Two electrons in an elliptic quantum dot in a magnetic field

Two electrons in a trap with frequencies 1 and 1.2, and a magnetic field of cyclotron frequency 0.5, have the relative Hamiltonian H = p² + ¼[1.0625x² + 1.5025y²] − 0.25L + λ/r on ℝ², in oscillator units, with λ = 2 and L the angular momentum. E₁ ≤ E₂ ≤ … are its triplet levels that are odd under inversion.

Bounds, including ρ, are rounded outwards (lower ones down, upper ones up), and the starting bound on E₆ is lowered by a further 0.001. Gaps come from the printed numbers.

At λ = 0 the modes have frequencies ½[√(2.2² + 0.5²) ∓ √(0.2² + 0.5²)], so the levels 0.85879(i + ½) + 1.39731(j + ½), with i + j odd, begin with 1.9868 at (1, 0), 2.5254 at (0, 1), 3.7044 at (3, 0), 4.2429 at (2, 1), 4.7815 at (1, 2) and 5.3200 at (0, 3). The tangent 2/r ≥ 3/2.13 − r²/2.13³ takes 0.41392 off each squared trap frequency, leaving modes 0.64480 and 1.20266. So E₁ ≥ 2.976 from 1.40845 + 1.5 × 0.64480 + 0.5 × 1.20266 and E₂ ≥ 3.534 from 1.40845 + 0.5 × 0.64480 + 1.5 × 1.20266.

Trial functions are rᵏ exp(ilθ) exp(−0.275r²), with θ the angle from the x axis and |l| ≤ k ≤ D. H sends rᵏ to (l² − k²)rᵏ⁻² + λrᵏ⁻¹ + (1.1k + 1.1 − 0.25l)rᵏ + (0.073125 − 0.11 cos²θ)rᵏ⁺², and between l = −1, 1 and 3, cos²θ has diagonal 1/2, 1/2, 1/2 and couplings 1/4 and 1/4.

Levels rise with λ, and if Eₙ₊₁ ≥ ρ, a state with mean η < ρ and variance σ² proves Eₙ ≥ η − σ²/(ρ − η). So start from E₆ ≥ 5.318, and raise λ while the Ritz value of E₅ (D = 28) stays under that.
λ | Ritz values just below η | η − σ²/(ρ − η) | from here on
0.9 | 2.55, 3.10, 4.08, 4.73 | 5.2775 − (9.1×10⁻²⁷)/(5.318 − 5.2775) | E₅ ≥ 5.277
1.8 | 3.08, 3.64, 4.45 | 5.20002 − (3.32×10⁻²⁷)/(5.277 − 5.20002) | E₄ ≥ 5.2

At λ = 2, take ρ = 5.2. On the lowest three Ritz vectors, each negative eigenvalue μ of H − ρ against (H − ρ)² gives one of Lehmann's lower bounds ρ + 1/μ, from E₃ down. E₁'s gap is relative to its Coulomb shift 1.20.
D | functions | E₃ | E₂ | E₁ | σ² for E₁ | gap | time
4 | 12 | [4.479, 4.569] | [3.75203, 3.75230] | [3.18746, 3.18785] | 0.00071 | 0.033% | 9 ms
6 | 24 | [4.5314, 4.5349] | [3.7522160, 3.7522177] | [3.1876108, 3.1876154] | 9.0×10⁻⁶ | 0.00038% | 10 ms
8 | 40 | [4.534118, 4.534180] | [3.752217271, 3.752217282] | [3.187613378, 3.187613418] | 7.9×10⁻⁸ | 3.3×10⁻⁶% | 20 ms
For E₁ alone, ρ = 3.534 would have served too. E₁'s trial state has weights 0.0002, 0.0529, 0.9356, 0.0113 in l = −3, −1, 1, 3, and under 0.0001 in each other l.